Classical Heisenberg spins on the stuffed honeycomb lattice, with J₁, J₁′, J₂′, J₃ and J₃′

The infinite stuffed honeycomb lattice consists of the integer points (x, y), of type A where x − y is divisible by 3 and B elsewhere, with metric R² = x² + xy + y². Each site has a classical unit vector S in three dimensions, and H = Σ J Sᵢ·Sⱼ, counting each pair once, with couplings labelled by symmetry class.

class | R² | example | pairs per site
1 | 1 | (0,0) to (1,0), A–B | 2
1′ | 1 | (1,0) to (0,1), B–B | 1
2′ | 3 | (0,0) to (1,1), A–A | 1
3 | 4 | (0,0) to (2,0), A–B | 2
3′ | 4 | (−1,0) to (1,0), B–B | 1

Bound the ground-state energy per site, E₀, for (J₁, J₁′, J₂′, J₃, J₃′) = (20, 7, 8, 6, 1), (10, 5, 4, −3, −2), (−3, −1, 3, 1, 2) and (12, 4, 12, 1, 6).

Decimal bounds are rounded outwards (lower ones down, upper ones up). Gaps come from the printed bounds.

The Luttinger–Tisza method relaxes |S| = 1 on every site to ⟨|S|²⟩ = 1 on average. The energy is then a quadratic form in Fourier modes, so E₀ ≥ min λ(k), where λ is the lowest eigenvalue of Λ = ½ Σ J e^(ik·r), summed over the separations r from one sublattice to another. Here k·r = ux + vy, and the sublattices are those of (0,0), (0,1) and (1,0). The nonzero upper entries are
Λ₁₁ = J₂′(cos(2u−v) + cos(u+v) + cos(u−2v))
Λ₁₂ = (1/2)J₁(e^(i(u−v)) + e^(iv) + e^(−iu)) + (1/2)J₃(e^(2iu) + e^(−2iv) + e^(i(−2u+2v)))
Λ₁₃ = (1/2)J₁(e^(iu) + e^(−iv) + e^(i(−u+v))) + (1/2)J₃(e^(i(2u−2v)) + e^(2iv) + e^(−2iu))
Λ₂₃ = (1/2)J₁′(e^(i(u−v)) + e^(iv) + e^(−iu)) + (1/2)J₃′(e^(2iu) + e^(−2iv) + e^(i(−2u+2v)))

Symmetric points of the zone, with some exact eigenvalues, are:
k₁ = (0°, 0°): (−3J₁′ − 3J₃′)/2, and two more
k₂ = (120°, 0°): −3J₂′/2, 0 (×2)
k₃ = (120°, 60°): (J₁′ − 3J₃′)/2, and two more

For (20, 7, 8, 6, 1), in terms of each class's mean C = ⟨Sᵢ·Sⱼ⟩, the energy per site is E = 40C₁ + 7C₁′ + 8C₂′ + 12C₃ + C₃′ ≥ −68. A squared sum of the spins a, b, c, … of a cluster is never negative, and averaging it over the cluster's symmetry images constrains these means. Brackets give the classes of its pairs. Elaborate squares can do better than simple ones, but are listed only where they match the best bound from λ.
On the equilateral triangle a (0,0), b (2,0), c (0,2) [ab, ac in class 3; bc in 3′], ⟨|2a + b + c|²⟩ = 6 + 8C₃ + 2C₃′, so L₁ = 3 + 4C₃ + C₃′ ≥ 0.
On the 4-site cluster a (0,0), b (1,0), c (2,0), d (1,1) [ab, bd, cd in 1; bc in 1′; ad in 2′; ac in 3], ⟨|a + b + c + d|²⟩ = 4 + 6C₁ + 2C₁′ + 2C₂′ + 2C₃, so L₂ = 2 + 3C₁ + C₁′ + C₂′ + C₃ ≥ 0. So E + 36 = L₁ + 8L₂ + 16(1 + C₁) + (1 − C₁′) ≥ 0.
In floating point, λ = −37.4797, −12, −8.3166 at the symmetric points. The least found is −37.4797, at k₁. That is weaker than the bound so far. The eigenvector at (0°, 0°) would need |S|² = (1.34, 0.83, 0.83) on the sublattices.
Lyons and Kaplan fix ⟨|S|²⟩ on each type of site, so a shift of Λ’s diagonal that sums to zero costs unit spins nothing. Adding 18 on A and −9 on B lifts the least λ to −36, at k₁.
Collinear spins at azimuth k·r + φ on the site at r (one φ for each sublattice), with k = (0°, 0°), φ = (0°, 180°, 180°), all at polar angle 90° (as whenever none is given), have C = (−1, 1, 1, −1, 1) and E = −36. So E₀ = −36. Relative to the size of the upper bound, the gaps were 89% (bonds) and 0 (squares).

For (10, 5, 4, −3, −2), E = 20C₁ + 5C₁′ + 4C₂′ − 6C₃ − 2C₃′ ≥ −37.
On the rhombus a (0,0), b (1,0), c (0,1), d (1,1) [ab, ac, bd, cd in 1; bc in 1′; ad in 2′], ⟨|a + b + c + d|²⟩ = 4 + 8C₁ + 2C₁′ + 2C₂′, so L₃ = 2 + 4C₁ + C₁′ + C₂′ ≥ 0.
On a (2,−1), b (0,0), c (1,0), d (0,1), e (1,1) [ac, bc, bd, ce, de in 1; cd in 1′; ab, ae, be in 2′; ad in 3], ⟨|b + c + 3d + e − 2a|²⟩ = 16 + 12C₁ + 6C₁′ − 6C₂′ − 12C₃, so L₄ = 8 + 6C₁ + 3C₁′ − 3C₂′ − 6C₃ ≥ 0.
On the regular hexagon a (1,0), b (2,0), c (0,1), d (2,1), e (0,2), f (1,2) [ab, ac, bd, ce, df, ef in 1′; ad, ae, bc, bf, cf, de in a further class 2, with R² = 3; af, be, cd in 3′], ⟨|a − b − c + d + e − f|²⟩ = 6 − 12C₁′ − 6C₃′ + 12C₂, so 1 − 2C₁′ − C₃′ + 2C₂ ≥ 0. On a (0,−1), b (−1,0), c (0,0), d (1,0), e (0,1), f (−2,2) [ac, bc, cd, ce in 1; ab, de in 1′; ad, be, bf, ef in 2; cf in 3; ae, bd in 3′; af, df in a further class 4′, with R² = 7], ⟨|b + c + e − a − d − f|²⟩ = 6 − 4C₁′ − 2C₃ − 4C₃′ + 4C₄′, so 3 − 2C₁′ − C₃ − 2C₃′ + 2C₄′ ≥ 0. On a (1,−1), b (0,0), c (2,0), d (−1,1), e (1,1), f (0,2) [ab, bd, ce, ef in 1; ac, df in 2; be in 2′; ae, bc, bf, de in 3; ad, cf in 3′; af, cd in 4′], ⟨|c + 2e + f − a − 2b − d|²⟩ = 12 + 16C₁ − 8C₂′ − 16C₃ + 4C₃′ − 4C₂ − 4C₄′, so 3 + 4C₁ − 2C₂′ − 4C₃ + C₃′ − C₂ − C₄′ ≥ 0. Adding these three with weights 1, 1 and 2 cancels C₂ and C₄′ and leaves L₅ = 10 + 8C₁ − 4C₁′ − 4C₂′ − 9C₃ − C₃′ ≥ 0. So E + 53/3 = (14/3)L₃ + (1/6)L₄ + (1/24)L₅ + (37/8)(1 − C₃) + (47/24)(1 − C₃′) ≥ 0.
Here λ = −7.0654, −6, −18.2059 at the symmetric points. The least found is −18.2059, at k₃. That is weaker than the bound so far. The eigenvector at (120°, 60°) would need |S|² = (1.42, 0.79, 0.79) on the sublattices.
Adding 16/3 on A and −8/3 on B lifts the least λ to −53/3, at k₃.
Collinear spins with k = (120°, 60°), φ = (0°, 120°, −120°) have C = (−1/3, −1/3, −1/3, 1, 1) and E = −53/3. So E₀ = −53/3. The gaps were 109% (bonds) and 0 (squares).

For (−3, −1, 3, 1, 2), E = −6C₁ − C₁′ + 3C₂′ + 2C₃ + 2C₃′ ≥ −14.
On (−1,0), (0,0), (1,0) [ab, bc in 1; ac in 3′], L₆ = ⟨|a − b + c|²⟩ = 3 − 4C₁ + 2C₃′ ≥ 0.
On the centred triangle a (2,−1), b (0,0), c (1,0), d (1,1) [ac, bc, cd in 1; ab, ad, bd in 2′], ⟨|a + b − c + d|²⟩ = 4 − 6C₁ + 6C₂′, so L₇ = 2 − 3C₁ + 3C₂′ ≥ 0.
On (0,0), (1,0), (2,0) [ab in 1; bc in 1′; ac in 3], L₈ = ⟨|a − b + c|²⟩ = 3 − 2C₁ − 2C₁′ + 2C₃ ≥ 0.
On the sites of L₁, L₉ = ⟨|a + b + c|²⟩ = 3 + 4C₃ + 2C₃′ ≥ 0. So E + 25/4 = (5/8)L₆ + L₇ + (1/4)L₈ + (3/8)L₉ + (1/2)(1 − C₁′) ≥ 0.
Here λ = −3/2, −9/2, −5.0944 at the symmetric points. The least found is −5.3059, at k = (49.9°, −49.9°). A grid of N steps along each reciprocal period misses at most B(2π/N)²/8, where B sums bounds on Λ's second derivatives in those phases. With B = 64/3, the grids N = 8, 64, 8192 (refined only where needed, in interval arithmetic) have the least λ = −5.1895, −5.3047, −5.3059, and so prove E₀ ≥ −6.9, −5.331, −5.3060, in 0.2 s. The eigenvector there would need |S|² = (1.66, 0.67, 0.67) on the sublattices.
Adding 11/9 on A and −11/18 on B lifts the least λ to −5.1203, at k = (47.5°, −47.5°). With B = 64/3, the grid N = 8192 has the least λ = −5.1203, and so proves E₀ ≥ −5.1204, in 0.1 s.
Coplanar spins with k = (47.5°, −47.5°), φ = (0°, −5.4°, 5.4°) have C = (0.40447, 0.44376, −0.19557, −0.31671, −0.51482) and E ≤ −5.1203. So −5.1204 ≤ E₀ ≤ −5.1203. The gaps were 173% (bonds), 22% (squares), 3.6% (Luttinger–Tisza) and 0.0020% (Lyons–Kaplan, all from the grid and rounding).

For (12, 4, 12, 1, 6), E = 24C₁ + 4C₁′ + 12C₂′ + 2C₃ + 6C₃′ ≥ −48.
On the sites of L₆, L₁₀ = ⟨|a + b + c|²⟩ = 3 + 4C₁ + 2C₃′ ≥ 0.
On the sites of L₁, L₁₁ = ⟨|b + c − a|²⟩ = 3 − 4C₃ + 2C₃′ ≥ 0.
On the sites of L₄, L₁₂ = ⟨|a + b + c + d + e|²⟩ = 5 + 10C₁ + 2C₁′ + 6C₂′ + 2C₃ ≥ 0. So E + 35/2 = L₁₀ + (1/2)L₁₁ + 2L₁₂ + 3(1 + C₃′) ≥ 0.
Here λ = −15, −18, −13.9346 at the symmetric points. The least found is −18, at k₂. That is weaker than the bound so far. The eigenvector at (120°, 0°) would need |S|² = (3, 0, 0) on the sublattices.
Adding 2 on A and −1 on B lifts the least λ to −16, at k₁ and k₂. With B = 208/3, the grid N = 8192 has the least λ = −16, and so proves E₀ ≥ −16.0001.
Coplanar spins with k = (−44.7°, 44.7°), φ = (0°, −161.1°, 161.1°) have C = (−0.407692, 0.460305, −0.130609, 0.095016, −0.662115) and E ≤ −13.2933. Noncoplanar spins with k = (0°, 120°), φ = (0°, 180°, 180°) and polar angles (90°, 0°, 180°) have C = (0, −1, −1/2, 0, −1) and E = −16. So −16.0001 ≤ E₀ ≤ −16. The gaps were 200% (bonds), 9.4% (squares) and 0.00063% (Lyons–Kaplan, all from the grid and rounding).